Which of P, Q, G, T1 and T2 are needed: 10 electrons in 8 orbitals of methoxyamine with its O–N bond stretched to 2.50 Å

Methoxyamine (CH₅NO, SMILES CON), with its O–N bond stretched from 1.43 to 2.50 Å. Bond lengths in Å: N–H7, N–H8 1.02. We keep 10 electrons in 8 atom-centred combinations of RHF/6-31G* orbitals, and freeze the other 16. They are 1 = sp(N→H7), 2 = s(H7), 3 = sp(N→H8), 4 = s(H8), 5 = p(O→N), 6 = p(N→O), 7 = sp(N), 8 = pz(O).

H = Σ h_pq E_pq + ½ Σ (pq|rs)(E_pq E_rs − δ_qr E_ps), where E_pq = a_p†a_q + b_p†b_q, and a and b annihilate up and down electrons. Our bounds are for this finite model, defined by these rounded integrals, with h_pq = h_qp, (pq|rs) = (qp|rs) = (rs|pq) and all others zero. Repulsion integrals under 10 were replaced by their mean field. All energies are in millihartree.
h11 = −4851, h22 = −3275, h33 = −4851, h44 = −3275, h55 = −3480, h66 = −4467, h77 = −4502, h88 = −3380, h12 = −388, h13 = −110, h14 = −130, h16 = −22, h17 = −137, h18 = 5, h23 = −130, h24 = −68, h25 = −16, h26 = 23, h27 = −139, h28 = 1, h34 = −388, h36 = −22, h37 = −137, h38 = −5, h45 = −16, h46 = 23, h47 = −139, h48 = −1, h56 = 64, h57 = −23, h67 = −102
(11|11) = 949, (11|22) = 528, (11|33) = 743, (11|44) = 399, (11|55) = 222, (11|66) = 677, (11|77) = 645, (11|88) = 201, (22|22) = 800, (22|33) = 399, (22|44) = 280, (22|55) = 183, (22|66) = 391, (22|77) = 366, (22|88) = 172, (33|33) = 949, (33|44) = 528, (33|55) = 222, (33|66) = 677, (33|77) = 645, (33|88) = 201, (44|44) = 800, (44|55) = 183, (44|66) = 391, (44|77) = 366, (44|88) = 172, (55|55) = 757, (55|66) = 256, (55|77) = 228, (55|88) = 688, (66|66) = 668, (66|77) = 613, (66|88) = 229, (77|77) = 771, (77|88) = 206, (88|88) = 776
(12|12) = 17, (13|13) = 70, (16|16) = 66, (17|17) = 53, (27|27) = 10, (34|34) = 17, (36|36) = 66, (37|37) = 53, (47|47) = 10, (58|58) = 38, (67|67) = 73
(11|13) = 28, (11|14) = 25, (11|17) = 43, (11|23) = 11, (11|34) = −22, (11|36) = −13, (11|37) = −35, (11|47) = 23, (11|56) = −20, (22|12) = 36, (22|13) = 21, (22|14) = 14, (22|17) = 26, (22|23) = −13, (22|24) = −12, (22|26) = −12, (22|27) = −41, (22|36) = −10, (22|37) = −27, (22|67) = −10, (33|12) = −22, (33|13) = 28, (33|14) = 11, (33|16) = −13, (33|17) = −35, (33|23) = 25, (33|27) = 23, (33|37) = 43, (33|56) = −20, (44|13) = 21, (44|14) = −13, (44|16) = −10, (44|17) = −27, (44|23) = 14, (44|24) = −12, (44|34) = 36, (44|37) = 26, (44|46) = −12, (44|47) = −41, (44|67) = −10, (55|16) = 13, (55|36) = 13, (55|56) = −16, (55|67) = 27, (66|12) = −10, (66|14) = 16, (66|16) = 11, (66|17) = 14, (66|23) = 16, (66|27) = 15, (66|34) = −10, (66|36) = 11, (66|37) = 14, (66|47) = 15, (66|56) = −14, (66|67) = 20, (77|12) = −21, (77|13) = −55, (77|14) = 22, (77|16) = −15, (77|17) = 15, (77|23) = 22, (77|27) = 32, (77|34) = −21, (77|36) = −15, (77|37) = 15, (77|47) = 32, (77|56) = −15, (88|16) = 11, (88|36) = 11, (88|56) = −16, (88|67) = 22
(13|17) = −16, (13|27) = −10, (13|37) = −16, (13|47) = −10, (13|67) = −12, (16|36) = 27, (16|37) = −12, (16|67) = 32, (17|36) = −12, (17|37) = −34, (17|47) = 11, (27|37) = 11, (36|67) = 32

We want the energy E of the lowest singlet to within 5. In which order should the standard conditions be added, and which make others redundant? The variational 2-RDM (two-electron reduced density matrix) lower bound, or bootstrap, is a semidefinite program. Its unknowns are the one- and two-body moments (expectation values), and it minimizes ⟨H⟩ under conditions that the true state meets. The moments that it finds, the minimizer, need not be those of any state. They can be taken real, and averaged over spin rotations. They obey the sum rules ⟨N⟩ = 10, ⟨E_pq N⟩ = 10⟨E_pq⟩ and ⟨S²⟩ = 0, with ⟨b_p†a_q S₊⟩ = 0 since S₊ = Σ a_p†b_p annihilates a singlet. The usual conditions are ⟨O†O⟩ ≥ 0 for every O that removes two electrons (the P condition), adds two (Q) or moves one (G), and each splits into a singlet and a triplet block by the spin of O. We start with Q alone. We leave aside doublet T2, which is by far the largest block. At each step we try several further conditions, and keep the cheapest that meets the target, or else the cheapest that gains at least half as much as the best.

For orbital 1, say, α1 = a1†a1, β1 = b1†b1, α1′ = 1 − α1, n1 = E11, m1 = 2 − n1, q1 = n1 − 1, S1 is its spin, and s1 projects on single occupation. A configuration lists the number of electrons in each orbital. The upper bound comes from a truncated configuration-interaction (CI) trial state, here multireference CISD (up to two electrons moved from 11111122, 11201122 or 20111122), at −24338.578. Its main configurations, with their weights rounded down, are 11111122 29.8%, 11201122 16.7%, 20111122 16.7%, 20201122 7.9%, 02111122 5.7%, 11021122 5.7%. We build several such states with the help of full CI, which is affordable here, and pick one with a small error. Full CI also guides the search, by showing how much is left to gain. Numbers are computed in floating point unless they are called proved. Proved bounds are rounded outwards. Unproved energies and gains can be off by 1 in their last digit, as we round them so that they add up. Working uses the printed numbers, an expectation value given without working uses the unrounded moments, and a 0 may be a small number rounded.

Step 1. Q alone gives −26233.509, which leaves a gap of 1894.931. We show a few of the moments, rounded, in units of 10⁻³. We mostly pick ones that differ a lot from the trial state's, or that a test below depends on.
moment | meaning | trial state | minimizer
s2 | s(H7) singly occupied | 569 | 2039
q1q2 | excess electrons in sp(N→H7) times excess electrons in s(H7) | −429 | −1952
q2q4 | excess electrons in s(H7) times excess electrons in s(H8) | 12 | 3124
S2·S4 | spin correlation of s(H7) and s(H8) | 10 | −935
S5·S6 | spin correlation of p(O→N) and p(N→O) | −686 | 0
E21 | an electron from sp(N→H7) to s(H7) | 951 | 1307
E12E43 | electrons from s(H7) to sp(N→H7) and from sp(N→H8) to s(H8) | 954 | 3869
Against the trial state, the minimizer changes the terms of H that move no electrons by −1254.85. Among the others, it saves most on moving an electron from sp(N→H7) to s(H7) (−264.52), then an electron from sp(N→H8) to s(H8) (−264.52).

To find the numbered tests, we scan thousands of simple inequalities at the minimizer, and pick a few that it breaks, favouring short ones with a large estimated gain.

(1) This tests the amplitude for moving two electrons from s(H7) and sp(N→H8) to sp(N→H7) and s(H8) with the G operators u = b3†a1 and v = b4†a2.
⟨u†u⟩ = ⟨α1β3′⟩ = ⟨¼ + ¼ q1 − ¼ q3 − ¼ q1q3 + ⅓ S1·S3⟩ = 250 + ¼(86) − ¼(86) − ¼(−228) + ⅓(−90) = 277
⟨v†v⟩ = ⟨α2β4′⟩ = ⟨¼ + ¼ q2 − ¼ q4 − ¼ q2q4 + ⅓ S2·S4⟩ = 250 + ¼(−1039) − ¼(−1039) − ¼(3124) + ⅓(−935) ≈ −843, which is already impossible
⟨u†v⟩ = ⟨−a1†b4†b3a2⟩ = ⟨−⅓ E12E43 − ⅙ E42E13⟩ = −⅓(3869) − ⅙(−774) ≈ −1161
For O = u + v, ⟨O†O⟩ = 277 + (−843) + 2(−1161) = −2888, which is impossible. The trial state gives 18.7.

(2) An orbital that is empty or doubly occupied acts as a spin ½ (Anderson's pseudospin), which adding a pair flips. W = ¼[(n1 − 1)(n2 − 1) − (E12² + E21²)] is a product of the pseudospins of sp(N→H7) and s(H7). It is ¼ or −¾ if neither is singly occupied, and otherwise 0. So W ≥ −¾(1 − s2).
⟨¾(1 − s2) + W⟩ = ⟨¾ − ¾ s2 + ¼ q1q2 − ½ E21²⟩ = 750 − ¾(2039) + ¼(−1952) − ½(0) ≈ −1267, which is impossible. The trial state gives 31.

Erdahl's T1 condition is ⟨O†O + OO†⟩ ≥ 0 for any sum O of products of three annihilators. The three-body terms cancel. T2 is like T1, but for products of a creator followed by two annihilators. Doublet or quartet limits O to that spin.
A condition's cost is its number of Lagrange multipliers: one for an equation or inequality, and r(r + 1)/2 for each spin block with r rows, which makes 6304 for P, Q and G. Its least eigenvalue is that of its matrix at the current minimizer, in the moments' units, with a row for each distinct product of operators. Its gain is the rise in the bound when we add it and solve again.
condition | cost | least eigenvalue | gain
singlet P | 666 | −1943 | 1488.882
triplet P | 406 | −500 | 1018.359
singlet G | 2080 | −5882 | 1867.754
triplet G | 2080 | −2942 | 1629.247
doublet T1 | 14196 | −1970 | 1821.030
quartet T1 | 1596 | −500 | 1054.816
quartet T2 | 25200 | −2942 | 1757.265
We keep triplet P, and the gap falls to 876.572.

Step 2.
moment | meaning | trial state | minimizer
q1q4 | excess electrons in sp(N→H7) times excess electrons in s(H8) | −14 | 570
S2·S4 | spin correlation of s(H7) and s(H8) | 10 | −468
S5·S6 | spin correlation of p(O→N) and p(N→O) | −686 | −69
E27 | an electron from sp(N) to s(H7) | −10 | 106
E43n4 | an electron from sp(N→H8) to s(H8), times electrons in s(H8) | 355 | 889

(3) An odd number of electrons in s(H7), sp(N→H8) and s(H8) leaves a net spin. With Y = 2 q1 + q2 − q3 − q4 and T = S2 + S3 + S4, Y + 2Tz is odd, so its square is at least 1, and averaging over rotations gives 3Y² + 4T² ≥ 3.
⟨Y²⟩ = ⟨7 − 4 s1 − s2 − s3 − s4 + 4 q1q2 − 4 q1q3 − 4 q1q4 − 2 q2q3 − 2 q2q4 + 2 q3q4⟩ = 7000 − 4(865) − 1140 − 865 − 1140 + 4(−951) − 4(−318) − 4(570) − 2(570) − 2(466) + 2(−951) = −8391
⟨T²⟩ = ⟨¾ s2 + ¾ s3 + ¾ s4 + 2 S2·S3 + 2 S2·S4 + 2 S3·S4⟩ = ¾(1140) + ¾(865) + ¾(1140) + 2(−222) + 2(−468) + 2(−1) ≈ 977
⟨3Y² + 4T² − 3⟩ = 3(−8391) + 4(977) − 3000 = −24265, which is impossible. The trial state gives 99.

(4) This tests the amplitude for moving an electron from sp(N→H8) to s(H8) with the T1 operators u = a3b3a4 and v = a3a4b4, writing (u,v) for ⟨u†v + vu†⟩.
(u,u) = ⟨α3β3α4 + α3′β3′α4′⟩ = ⟨½ − ½ s3 + ½ q3q4⟩ = 500 − ½(865) + ½(−951) = −408, which is already impossible
(v,v) = ⟨α3α4β4 + α3′α4′β4′⟩ = ⟨½ − ½ s4 + ½ q3q4⟩ = 500 − ½(1140) + ½(−951) = −545.5, which is already impossible
(u,v) = ⟨b4†b3 − b4†b3α3 − b4†b3α4⟩ = ⟨−½ E43n4 + ½ E43m3⟩ = −½(889) + ½(5) = −442
For O = u + v, (O,O) = −408 + (−545.5) + 2(−442) = −1837.5, which is impossible. The trial state gives 2.2.

condition | cost | least eigenvalue | gain
singlet P | 666 | −933 | 539.499
singlet G | 2080 | −1755 | 850.958
triplet G | 2080 | −884 | 618.909
doublet T1 | 14196 | −965 | 802.837
quartet T1 | 1596 | −68 | 36.761
quartet T2 | 25200 | −1103 | 755.097
The last addition has cut the gain of quartet T1 from 1054.816 to 36.761. We keep singlet P, and the gap falls to 337.073.

Step 3.
moment | meaning | trial state | minimizer
m8 | holes in pz(O) | 0 | 539
q3q6 | excess electrons in sp(N→H8) times excess electrons in p(N→O) | −14 | −386
S5·S6 | spin correlation of p(O→N) and p(N→O) | −686 | −285
E17 | an electron from sp(N) to sp(N→H7) | 13 | 57
E43q6 | an electron from sp(N→H8) to s(H8), times excess electrons in p(N→O) | −21 | 574

(5) This tests the amplitude for moving an electron from sp(N→H8) to s(H8) with the T1 operators u = a3b3a6 and v = b3a4a6.
(u,u) = ⟨α3β3α6 + α3′β3′α6′⟩ = ⟨½ − ½ s3 + ½ q3q6⟩ = 500 − ½(722) + ½(−386) = −54, which is already impossible
(v,v) = ⟨β3α4α6 + β3′α4′α6′⟩ = ⟨¼ + ¼ q3q4 + ¼ q3q6 + ¼ q4q6 − ⅓ S3·S4 − ⅓ S3·S6 + ⅓ S4·S6⟩ = 250 + ¼(−370) + ¼(−386) + ¼(375) − ⅓(−427) − ⅓(6) + ⅓(−87) ≈ 266
(u,v) = ⟨a4†a3 − a4†a3β3 − a4†a3α6⟩ = ⟨−⅙ E43 + ½ E43m3 − ⅙ E43q6 + ⅙ E63E46⟩ = −⅙(765) + ½(291) − ⅙(574) + ⅙(−658) ≈ −187
For O = 2u + v, (O,O) = 4(−54) + 266 + 4(−187) = −698, which is impossible. The trial state gives 888.

(6) This tests the amplitude for moving an electron from sp(N→H8) to s(H8) with the T2 operators u = b2†b3a6 and v = b2†b4a6.
(u,u) = ⟨β2′β3α6 + β2β3′α6′⟩ = ⟨¼ − ¼ q2q3 − ¼ q2q6 + ¼ q3q6 − ⅓ S2·S3 + ⅓ S2·S6 − ⅓ S3·S6⟩ = 250 − ¼(357) − ¼(375) + ¼(−386) − ⅓(37) + ⅓(−87) − ⅓(6) ≈ −73, which is already impossible
(v,v) = ⟨β2′β4α6 + β2β4′α6′⟩ = ⟨¼ − ¼ q2q4 − ¼ q2q6 + ¼ q4q6 − ⅓ S2·S4 + ⅓ S2·S6 − ⅓ S4·S6⟩ = 250 − ¼(3) − ¼(375) + ¼(375) − ⅓(97) + ⅓(−87) − ⅓(−87) ≈ 217
(u,v) = ⟨−b4†b3β2 + b4†b3α6⟩ = ⟨⅙ E43 − ⅙ E43q2 + ⅓ E43q6 + ⅙ E23E42 + ⅙ E63E46⟩ = ⅙(765) − ⅙(−413) + ⅓(574) + ⅙(−48) + ⅙(−658) = 270
For O = 2u − v, (O,O) = 4(−73) + 217 − 4(270) = −1155, which is impossible. The trial state gives 986.

condition | cost | least eigenvalue | gain
singlet G | 2080 | −839 | 315.398
triplet G | 2080 | −203 | 84.947
doublet T1 | 14196 | −262 | 263.970
quartet T1 | 1596 | −185 | 115.582
quartet T2 | 25200 | −424 | 256.958
The last addition has raised the gain of quartet T1 from 36.761 to 115.582. We keep singlet G, and the gap falls to 21.675.

Step 4.
moment | meaning | trial state | minimizer
S1·S6 | spin correlation of sp(N→H7) and p(N→O) | 28 | 56
S3·S4 | spin correlation of sp(N→H8) and s(H8) | −421 | −445
S3·S6 | spin correlation of sp(N→H8) and p(N→O) | 28 | 56
E65 | an electron from p(O→N) to p(N→O) | 453 | 478
E42E13 | electrons from s(H7) to s(H8) and from sp(N→H8) to sp(N→H7) | −462 | −415
Against the trial state, the minimizer changes the terms of H that move no electrons by −16.07. Among the others, it saves most on moving an electron from p(O→N) to p(N→O) (−3.42), then an electron from sp(N) to sp(N→H7) (−1.88), then an electron from sp(N) to sp(N→H8) (−1.88).

(7) W = 8 S3·S4 + 3 S3·S5 vanishes unless sp(N→H8) has an unpaired electron. If only orbital 4 has one too, W ≥ −6, and if only 5 has, W ≥ −9/4. If both have, W is 11/4 in the quartet and −25/4 or ¾ in the doublets. So W ≥ −(25/4) s3.
⟨(25/4) s3 + 8 S3·S4 + 3 S3·S5⟩ = (25/4)(589) + 8(−445) + 3(−58) ≈ −53, which is impossible. The trial state gives 79.

(8) This tests the amplitude for moving two electrons from s(H7) and sp(N→H8) to sp(N→H7) and s(H8) with the T1 operators u = a1a2b4, v = a2b2a3 and w = b1a2a4.
(u,u) = ⟨α1α2β4 + α1′α2′β4′⟩ = ⟨¼ + ¼ q1q2 + ¼ q1q4 + ¼ q2q4 + ⅓ S1·S2 − ⅓ S1·S4 − ⅓ S2·S4⟩ = 1
(v,v) = ⟨α2β2α3 + α2′β2′α3′⟩ = ⟨½ − ½ s2 + ½ q2q3⟩ = 194
(w,w) = ⟨β1α2α4 + β1′α2′α4′⟩ = ⟨¼ + ¼ q1q2 + ¼ q1q4 + ¼ q2q4 − ⅓ S1·S2 − ⅓ S1·S4 + ⅓ S2·S4⟩ = 320
(u,v) = ⟨a1†b4†b2a3⟩ = ⟨⅙ E12E43 + ⅓ E42E13⟩ = 22
(u,w) = ⟨−a1†b4†b1a4⟩ = ⟨⅔ S1·S4⟩ = −21
(v,w) = ⟨−a4†b1†b2a3⟩ = ⟨−⅓ E12E43 − ⅙ E42E13⟩ = −252
For O = 4u − 4v − 3w, (O,O) = 16(1) + 16(194) + 9(320) − 32(22) − 24(−21) + 24(−252) = −248, which is impossible. The trial state gives 236.

condition | cost | least eigenvalue | gain
triplet G | 2080 | −33 | 8.278
doublet T1 | 14196 | −18 | 13.394
quartet T1 | 1596 | −3.5 | 1.933
quartet T2 | 25200 | −34 | 13.779
We keep triplet G, and the gap falls to 13.397.

Step 5. The unit is now 10⁻⁴.
moment | meaning | trial state | minimizer
m7 | holes in sp(N) | 145 | 330
S1·S2 | spin correlation of sp(N→H7) and s(H7) | −4213 | −4309
S1·S5 | spin correlation of sp(N→H7) and p(O→N) | −309 | −434
S1·S6 | spin correlation of sp(N→H7) and p(N→O) | 276 | 401
E65 | an electron from p(O→N) to p(N→O) | 4526 | 4759

(9) This tests the spins and occupations of sp(N→H7), s(H7) and p(N→O) with the T1 operators u = a1a2b6 and v = b1a2a6.
(u,u) = ⟨α1α2β6 + α1′α2′β6′⟩ = ⟨¼ + ¼ q1q2 + ¼ q1q6 + ¼ q2q6 + ⅓ S1·S2 − ⅓ S1·S6 − ⅓ S2·S6⟩ = 2500 + ¼(−4191) + ¼(−162) + ¼(147) + ⅓(−4309) − ⅓(401) − ⅓(−415) ≈ 16.8
(v,v) = ⟨β1α2α6 + β1′α2′α6′⟩ = ⟨¼ + ¼ q1q2 + ¼ q1q6 + ¼ q2q6 − ⅓ S1·S2 − ⅓ S1·S6 + ⅓ S2·S6⟩ = 2500 + ¼(−4191) + ¼(−162) + ¼(147) − ⅓(−4309) − ⅓(401) + ⅓(−415) ≈ 2613
(u,v) = ⟨−a1†b6†b1a6⟩ = ⟨⅔ S1·S6⟩ = ⅔(401) ≈ 267
For O = 10u − v, (O,O) = 100(16.8) + 2613 − 20(267) = −1047, which is impossible. The trial state gives 1169.

(10) This tests the amplitude for moving two electrons from s(H7) to sp(N→H7) and p(N→O) with the T2 operators u = b1†a1a2, v = b2†a1a6 and w = b5†a2a5.
(u,u) = ⟨α1β1′α2 + α1′β1α2′⟩ = ⟨½ s1 + ⅔ S1·S2⟩ = ½(5766) + ⅔(−4309) ≈ 10.3
(v,v) = ⟨α1β2′α6 + α1′β2α6′⟩ = ⟨¼ − ¼ q1q2 + ¼ q1q6 − ¼ q2q6 + ⅓ S1·S2 + ⅓ S1·S6 + ⅓ S2·S6⟩ = 2500 − ¼(−4191) + ¼(−162) − ¼(147) + ⅓(−4309) + ⅓(401) + ⅓(−415) = 2029.5
(w,w) = ⟨α2α5β5′ + α2′α5′β5⟩ = ⟨½ s5 + ⅔ S2·S5⟩ = ½(9276) + ⅔(381) = 4892
(u,v) = ⟨−a6†b1†b2a2⟩ = ⟨−½ E12E62⟩ = −½(−176) = 88
(u,w) = ⟨a1†b5†b1a5⟩ = ⟨−⅔ S1·S5⟩ = −⅔(−434) ≈ 289
(v,w) = 0
For O = 19u − v − w, (O,O) = 361(10.3) + 2029.5 + 4892 − 38(88) − 38(289) + 2(0) ≈ −3686, which is impossible. The trial state gives 4513.

condition | cost | least eigenvalue | gain
doublet T1 | 14196 | −67 | 6.520
quartet T1 | 1596 | −18 | 0.694
quartet T2 | 25200 | −76 | 5.839
We keep doublet T1, and the gap falls to 6.877.

We stop here, at our limit of five steps.

The bound falls short of the target.

T2′ extends T2 by letting each of its two squares add its own single annihilators, on any of the same orbitals, to O.
We are left with singlet Q, triplet Q, triplet P, singlet P, singlet G, triplet G and doublet T1, which cost 20500 and leave 6.877. For comparison, P, Q and G leave 13.397, and all nine blocks leave 5.849. Adding all of T2′ to those, at a cost of 164856, would leave 2.222.

For the conditions that we kept, the Lagrange multipliers write H as a constant plus terms with nonnegative expectation values (a sum-of-squares certificate, too long to print). Rounding them and the trial state, checking in exact arithmetic and rounding the result outwards proves −24345.456 ≤ E ≤ −24338.577.
Evaluating the certificate in the trial state shows where the remaining gap is, rounded so as to add up: 1.720 in singlet Q, 0.149 in triplet Q, 2.063 in singlet G, 0.345 in triplet G and 2.600 in doublet T1. The other conditions have under 0.001 each. Full CI gives −24340.594, so 2.016 of the gap is the trial state's own error.